Closing an energy window from both sides: three empty orbitals and two lone pairs of CSe at 3.10 Å

CSe, with its nuclei 3.10 Å apart along z. We keep 4 electrons in 5 localized RHF/def2-TZVP orbitals, and freeze the other 36. Filled in the mean field: 1 = pz(C), 2 = px(Se). Empty: 3 = px(C), 4 = py(C), 5 = pz(Se).

H = Σ h_pq E_pq + ½ Σ (pq|rs)(E_pq E_rs − δ_qr E_ps), where E_pq = a_p†a_q + b_p†b_q, and a and b annihilate up and down electrons. Our bounds are for this finite model, defined by these rounded integrals, with h_pq = h_qp, (pq|rs) = (qp|rs) = (rs|pq) and all others zero. All energies are in millihartree.
h11 = −1292, h22 = −1125, h33 = −1275, h44 = −1275, h55 = −1149, h15 = 1, h23 = −15
(11|11) = 521, (11|22) = 182, (11|33) = 505, (11|44) = 505, (11|55) = 231, (22|22) = 415, (22|33) = 165, (22|44) = 164, (22|55) = 363, (33|33) = 607, (33|44) = 545, (33|55) = 208, (44|44) = 607, (44|55) = 208, (55|55) = 403
(12|12) = 2, (13|13) = 28, (14|14) = 28, (15|15) = 40, (23|23) = 3, (25|25) = 23, (34|34) = 31, (35|35) = 4, (45|45) = 4
(11|15) = 86, (11|23) = 17, (22|15) = −47, (22|23) = −17, (33|15) = 91, (33|23) = 23, (44|15) = 91, (44|23) = 20, (55|15) = −43, (55|23) = −11
(12|13) = 2, (12|25) = −6, (12|35) = 1, (13|35) = 8, (14|45) = 8, (15|23) = 8, (24|34) = 2, (25|35) = −1

We want a narrow window on the energy E of the lowest singlet. Is the lower bound or the trial state more at fault? The variational 2-RDM (two-electron reduced density matrix) lower bound, or bootstrap, is a semidefinite program. Its unknowns are the one- and two-body moments (expectation values), and it minimizes ⟨H⟩ under conditions that the true state meets. The moments that it finds, the minimizer, need not be those of any state. They can be taken real, and averaged over spin rotations and the changes of orbitals' signs that leave H unchanged. We start with the sum rules ⟨N⟩ = 4, ⟨E_pq N⟩ = 4⟨E_pq⟩ and ⟨S²⟩ = 0, and with ⟨O†O⟩ ≥ 0 for every O that removes two electrons (the P condition), adds two (Q) or moves one (G). At each step we try further conditions, going on to larger ones, up to a limit, if none gains much. We shortlist them by their results, and from that list keep the cheapest that gains at least two thirds as much as the best. We then try some larger trial states, and take the smallest that would gain more than that condition did. As if full CI were out of reach, we allow at most 42 coefficients.

For orbital 1, say, α1 = a1†a1, β1 = b1†b1, α1′ = 1 − α1, n1 = E11, m1 = 2 − n1, q1 = n1 − 1, S1 is its spin, and s1 projects on single occupation. A configuration lists the number of electrons in each orbital. The upper bound comes from a cheap configuration-interaction (CI) trial state, here CI in the configurations 11101, 21100 and 12001, at −3299.517. Its main configurations, with their weights rounded down, are 11101 79.1%, 21100 19.7%, 12001 1.1%. We start from the minimizer's likeliest configuration, and add others, now and later, in order of their gains in perturbation theory. Numbers are computed in floating point unless they are called proved. Proved bounds are rounded outwards. Unproved energies and gains can be off by 1 in their last digit, as we round them so that they add up. Working uses the printed numbers, an expectation value given without working uses the unrounded moments, and a 0 may be a small number rounded.

Step 1. P, Q and G give −3307.793, which leaves a gap of 8.276. We show a few of the moments, rounded, in units of 10⁻⁴. We mostly pick ones that differ a lot from the trial state's, or that a test below depends on.
moment | meaning | trial state | minimizer
s5 | pz(Se) singly occupied | 8029 | 7859
S1·S2 | spin correlation of pz(C) and px(Se) | −3535 | −2278
S1·S5 | spin correlation of pz(C) and pz(Se) | −4438 | −5445
S3·S5 | spin correlation of px(C) and pz(Se) | −3535 | −2231
E51 | an electron from pz(C) to pz(Se) | −4996 | −4668
E32q5 | an electron from px(Se) to px(C), times excess electrons in pz(Se) | 0 | −1099
E21E53 | electrons from pz(C) to px(Se) and from px(C) to pz(Se) | 469 | −436
Against the trial state, the minimizer changes the terms of H that move no electrons by +20.75. Among the others, it saves most on moving an electron from pz(C) to pz(Se) (−20.92).

Erdahl's T1 condition is ⟨O†O + OO†⟩ ≥ 0 for any sum O of products of three annihilators. The three-body terms cancel. T2 is like T1, but for products of a creator followed by two annihilators. The negative eigenvalues of the whole T1 matrix, over spin orbitals, add up to −3226 in those units, with most weight on products of the orbitals 125 (22%), 135 (16%), 235 (15%) and 123 (11%). Those of T2 add up to −19493, led by 5†15 (5%), 5†25 (5%), 1†15 (5%) and 2†15 (4%).

To find the numbered tests, we scan thousands of simple inequalities at the minimizer, and pick a few that it breaks, favouring short ones with a large estimated gain.

(1) This tests the amplitude for moving an electron from px(Se) to px(C) with the T2 operators u = E52a2, v = E12a2 and w = E52a3, writing (u,v) for ⟨u†v + vu†⟩.
(u,u) = ⟨½ − ½ s2 − ½ q2q5⟩ = 5000 − ½(9566) − ½(−1) = 217.5
(v,v) = ⟨½ − ½ s2 − ½ q1q2⟩ = 5000 − ½(9566) − ½(0) = 217
(w,w) = ⟨½ + ½ q2q3 − ½ q2q5 − ½ q3q5 − 2 S2·S5⟩ = 5000 + ½(−432) − ½(−1) − ½(88) − 2(1860) = 1020.5
(u,v) = ⟨−½ E51q2⟩ = −½(359) = −179.5
(u,w) = ⟨−½ E32m2 − ½ E32q5 − ½ E52E35⟩ = −½(−675) − ½(−1099) − ½(440) = 667
(v,w) = ⟨−½ E21E53 − ½ E51E23⟩ = −½(−436) − ½(−64) = 250
For O = 4u + 3v − 2w, (O,O) = 16(217.5) + 9(217) + 4(1020.5) + 24(−179.5) − 16(667) − 12(250) = −8465, which is impossible. The trial state gives 2114.

(2) W = 3 S1·S5 − 5 S2·S5 vanishes unless pz(Se) has an unpaired electron. If only orbital 1 has one too, W ≥ −9/4, and if only 2 has, W ≥ −5/4. If both have, W is −½ in the quartet and −3 or 4 in the doublets. So W ≥ −3 s5.
⟨3 s5 + 3 S1·S5 − 5 S2·S5⟩ = 3(7859) + 3(−5445) − 5(1860) = −2058, which is impossible. The trial state gives 1019.

Braces limit O to some orbitals. Three sets in braces give the orbitals for each of O's three factors. Doublet or quartet limits O to that spin. We can ask that a few orbitals have a positive reduced density matrix, with only the electron numbers and spins that the other orbitals can complete. Its higher moments are new unknowns, shared with any other condition on those orbitals.
A condition's cost is its number of Lagrange multipliers: one for an equation or inequality, and r(r + 1)/2 for each spin block with r rows, which makes 1000 for P, Q and G. Its least eigenvalue is that of its matrix at the current minimizer, in the moments' units, with a row for each distinct product of operators. Its gain is the rise in the bound when we add it and solve again. A density matrix has a row for each allowed state. Higher moments are chosen to make the least eigenvalue as large as possible, even where kept conditions share them.
To search for good orbitals for a type of condition, we estimate the gains of many choices, solve with up to three of the most promising, and list the best. Other candidates may just take the orbitals of a numbered test. In all we solve with 11 conditions, and list 5.
condition | cost | least eigenvalue | gain
(1) with any coefficients | 6 | −310 | 0.694
T2 on {2,4} | 39 | −7.0 | 0.004
quartet T2 on {1,2,5} | 45 | −232 | 0.288
quartet T2 on {2,3,5}†{1,5}{2,5} | 45 | −260 | 0.427
density matrix of {1,2,5} | 91 | −48 | 2.032
We keep the density matrix of {1,2,5}, and the gap falls to 6.244.

We can also lower the upper bound. The trial state has 4 coefficients, one for each spin-adapted configuration, and we try some with more.
trial state | coefficients | fall in energy
the same CI with 01102 and 22000 added | 6 | 2.881
the same CI with 01102, 22000, 00202 and 10201 added | 8 | 3.347
CI with a fixed number of electrons in each group of orbitals (2 in {1,5}, 2 in {2,3}, 0 in {4}) | 10 | 4.014
CI with at most two singly occupied orbitals | 40 | −98.590
We move to the same CI with 01102 and 22000 added, at −3302.398, and the gap falls to 3.363.

Step 2.
moment | meaning | trial state | minimizer
n4 | electrons in py(C) | 0 | 440
S2·S4 | spin correlation of px(Se) and py(C) | 0 | −282
E12E31 | electrons from px(Se) to pz(C) and from pz(C) to px(C) | −1654 | −2053
E51E32 | electrons from pz(C) to pz(Se) and from px(Se) to px(C) | −1378 | −4222
E52E35 | electrons from px(Se) to pz(Se) and from pz(Se) to px(C) | −72 | 295

The negative eigenvalues of T1 add up to −1842, led by 122 (29%), 335 (10%), 112 (9%) and 235 (8%). Those of T2 add up to −11327, led by 3†12 (9%), 2†35 (9%), 5†12 (6%) and 5†22 (5%).

(3) This tests the amplitude for moving two electrons from pz(C) and px(Se) to px(C) and pz(Se) with the T2 operators u = b5†a2b2, v = b1†b2a3 and w = b5†a2b3.
(u,u) = ⟨α2β2β5′ + α2′β2′β5⟩ = ⟨½ − ½ s2 − ½ q2q5⟩ = 181
(v,v) = ⟨β1′β2α3 + β1β2′α3′⟩ = ⟨¼ − ¼ q1q2 − ¼ q1q3 + ¼ q2q3 − ⅓ S1·S2 + ⅓ S1·S3 − ⅓ S2·S3⟩ = 6017
(w,w) = ⟨α2β3β5′ + α2′β3′β5⟩ = ⟨¼ + ¼ q2q3 − ¼ q2q5 − ¼ q3q5 − ⅓ S2·S3 + ⅓ S2·S5 − ⅓ S3·S5⟩ = 5997
(u,v) = ⟨a3†b5†b1a2⟩ = ⟨⅙ E31E52 + ⅓ E51E32⟩ = −1417
(u,w) = ⟨b3†b2α2 − b3†b2β5⟩ = ⟨⅓ E32 − ½ E32m2 − ⅙ E32q5 + ⅙ E52E35⟩ = 864
(v,w) = 0
For O = 6u + v − w, (O,O) = 36(181) + 6017 + 5997 + 12(−1417) − 12(864) − 2(0) = −8842, which is impossible. The trial state gives 4114. Mixing in 8842/12956 ≈ 68% of the trial state would repair it, so alone it can close at most that much of the gap.

(4) This tests the amplitude for moving two electrons from pz(C) and px(Se) to px(C) and pz(Se) with the T2 operators u = E52a2, v = E13a3 and w = E12a3.
(u,u) = ⟨½ − ½ s2 − ½ q2q5⟩ = 181
(v,v) = ⟨½ − ½ s3 − ½ q1q3⟩ = 379
(w,w) = ⟨½ − ½ q1q2 − ½ q1q3 + ½ q2q3 − 2 S1·S2⟩ = 11693
(u,v) = 0
(u,w) = ⟨−½ E31E52 − ½ E51E32⟩ = 2140
(v,w) = ⟨½ E32n3 + ½ E12E31⟩ = −1093
For O = 6u − 2v − w, (O,O) = 36(181) + 4(379) + 11693 − 24(0) − 12(2140) + 4(−1093) = −10327, which is impossible. The trial state gives 6214.

We solve with 11 conditions, and list 7.
condition | cost | least eigenvalue | gain
(3) alone | 1 | – | 0.616
(4) with any coefficients | 6 | −271 | 0.575
(1) with any coefficients | 6 | −24 | 0.027
T1 on {1,2}{1,5}{2,3,5} | 130 | −330 | 1.218
quartet T2 on {1,3,5}†{1,3,5}{2,3,5} | 171 | −243 | 1.013
T2 on {1,3,5} | 423 | −15 | 0.011
T2 on {1,2,3,5}†{2}{1,2,3,5} | 484 | −338 | 1.200
The last addition has cut the gain of (1) with any coefficients from 0.694 to 0.027. We keep T1 on {1,2}{1,5}{2,3,5}, and the gap falls to 2.145.

trial state | coefficients | fall in energy
the same CI with 00202 and 02002 added | 8 | 0.763
the same CI with 00202, 02002, 10201 and 20200 added | 10 | 1.133
CI with no singly occupied orbital (DOCI) | 10 | −103.863
the same CI with 00202, 02002, 10201, 20200, 20002, 01120, 02200 and 02020 added | 14 | 1.225
We move to the same CI with 00202, 02002, 10201, 20200, 20002, 01120, 02200 and 02020 added, at −3303.623, and the gap falls to 0.920.

Step 3.
moment | meaning | trial state | minimizer
n4 | electrons in py(C) | 2 | 82
q3 | excess electrons in px(C) | −224 | −363
q1q5 | excess electrons in pz(C) times excess electrons in pz(Se) | −2164 | −2225
S1·S5 | spin correlation of pz(C) and pz(Se) | −4326 | −4387
E51 | an electron from pz(C) to pz(Se) | −4198 | −4313
Against the trial state, the minimizer changes the terms of H that move no electrons by +2.45. Among the others, it saves most on moving an electron from pz(C) to pz(Se) (−1.73), then two electrons from pz(C) and px(Se) to px(C) and pz(Se) (−1.20), then an electron from px(Se) to px(C) (−1.04).

The negative eigenvalues of T1 add up to −253, led by 122 (16%), 225 (14%), 335 (14%) and 133 (10%). Those of T2 add up to −1336, led by 3†12 (7%), 3†25 (7%), 3†15 (6%) and 3†22 (5%).

(5) This tests the amplitude for moving two electrons from px(C) to pz(C) and pz(Se) with the T2 operators u = b3†a1a5, v = b2†a2a3 and w = b5†a3a5.
(u,u) = ⟨α1β3′α5 + α1′β3α5′⟩ = ⟨¼ − ¼ q1q3 + ¼ q1q5 − ¼ q3q5 + ⅓ S1·S3 + ⅓ S1·S5 + ⅓ S3·S5⟩ = 2500 − ¼(−121) + ¼(−2225) − ¼(149) + ⅓(1858) + ⅓(−4387) + ⅓(−3303) = −7.25, which is already impossible
(v,v) = ⟨α2β2′α3 + α2′β2α3′⟩ = ⟨½ s2 + ⅔ S2·S3⟩ = ½(9671) + ⅔(−5777) ≈ 984
(w,w) = ⟨α3α5β5′ + α3′α5′β5⟩ = ⟨½ s5 + ⅔ S3·S5⟩ = ½(7768) + ⅔(−3303) = 1682
(u,v) = 0
(u,w) = ⟨−a1†b5†b3a3⟩ = ⟨−½ E13E53⟩ = −½(70) = −35
(v,w) = ⟨a2†b5†b2a5⟩ = ⟨−⅔ S2·S5⟩ = −⅔(1867) ≈ −1245
For O = 12u + 4v + 3w, (O,O) = 144(−7.25) + 16(984) + 9(1682) + 96(0) + 72(−35) + 24(−1245) = −2562, which is impossible. The trial state gives 374.

T2′ extends T2 by letting each of its two squares add its own single annihilators, on any of the same orbitals, to O.
We solve with 18 conditions, and list 9. From a long list like this one we also drop some at random, but never the best of all.
condition | cost | least eigenvalue | gain
T2′ on {2,4} | 81 | −3.7 | 0.000
(5) for every choice of orbitals | 120 | – | 0.004
density matrices of {1,2,3}, {1,3,5}, {1,4,5} and {2,3,4} | 364 | −3.5 | 0.154
T2 on {1,3,5} | 423 | −15 | 0.005
T2 on {1,2,3,5}†{2}{1,2,3,5} | 484 | −25 | 0.062
T2 on {2,3,5}†{3,5}{1,2,3} | 681 | −32 | 0.022
all of T1 | 875 | −49 | 0.172
T2 on {1,2,3,5}†{1,2,3}{1,2,3,5} | 2130 | −64 | 0.197
T2 on {1,2,3,5} | 2380 | −68 | 0.249
We keep all of T1, and the gap falls to 0.748.

trial state | coefficients | fall in energy
the same CI with 10021 and 20020 added | 16 | 0.005
the same CI with 10021, 20020, 00220 and 00022 added | 18 | 0.008
The condition gained more, so the trial state stays.

Step 4.
moment | meaning | trial state | minimizer
n4 | electrons in py(C) | 2 | 266
q3 | excess electrons in px(C) | −224 | −545
S2·S4 | spin correlation of px(Se) and py(C) | 0 | −191
E32 | an electron from px(Se) to px(C) | 1544 | 1677
E51 | an electron from pz(C) to pz(Se) | −4198 | −4278

The whole T1 matrix has hardly any negative part. The negative eigenvalues of T2 add up to −367, led by 4†24 (13%), 3†22 (11%), 3†13 (5%) and 2†25 (5%).

We solve with 16 conditions, and list 6.
condition | cost | least eigenvalue | gain
quartet T2 on {1,2,3,5} | 300 | −8.3 | 0.014
T2′ on {1,2,4} | 606 | −2.5 | 0.001
T2 on {1,3,5}†{2,3}{1,2,5} | 681 | −23 | 0.076
quartet T2 on {1,2,3,5}†{1,3,4,5}{2,3,4,5} | 820 | −8.3 | 0.014
T2 on {1,2,3,5} | 2380 | −30 | 0.128
T2′ on {1,2,3,5} | 2928 | −50 | 0.279
We keep T2′ on {1,2,3,5}, and the gap falls to 0.469.

trial state | coefficients | fall in energy
the same CI with 10021 and 20020 added | 16 | 0.005
the same CI with 10021, 20020, 00220 and 00022 added | 18 | 0.008
The condition gained more, so the trial state stays.

We stop here, at our limit of four steps.

These four additions cost 4024. Leaving out each addition in turn would lose 0.652, 0.000, 0.037 and 0.279. So T1 on {1,2}{1,5}{2,3,5} could now be dropped. For comparison, with the last trial state, P, Q and G would leave 1.791 with all of T1 at a cost of 875, or 1.123 with all of T2′ at a cost of 10455.

For the conditions that we kept, the Lagrange multipliers write H as a constant plus terms with nonnegative expectation values (a sum-of-squares certificate, too long to print). Rounding them and the trial state, checking in exact arithmetic and rounding the result outwards proves −3304.092 ≤ E ≤ −3303.622.
Evaluating the certificate in the trial state shows where the remaining gap is, rounded so as to add up: 0.084 in P, 0.005 in Q, 0.076 in G, 0.151 in the density matrix of {1,2,5}, 0.024 in all of T1 and 0.129 in T2′ on {1,2,3,5}. The other condition has under 0.001. Full CI, which is affordable here, gives −3303.631, so 0.008 of the gap is the trial state's own error.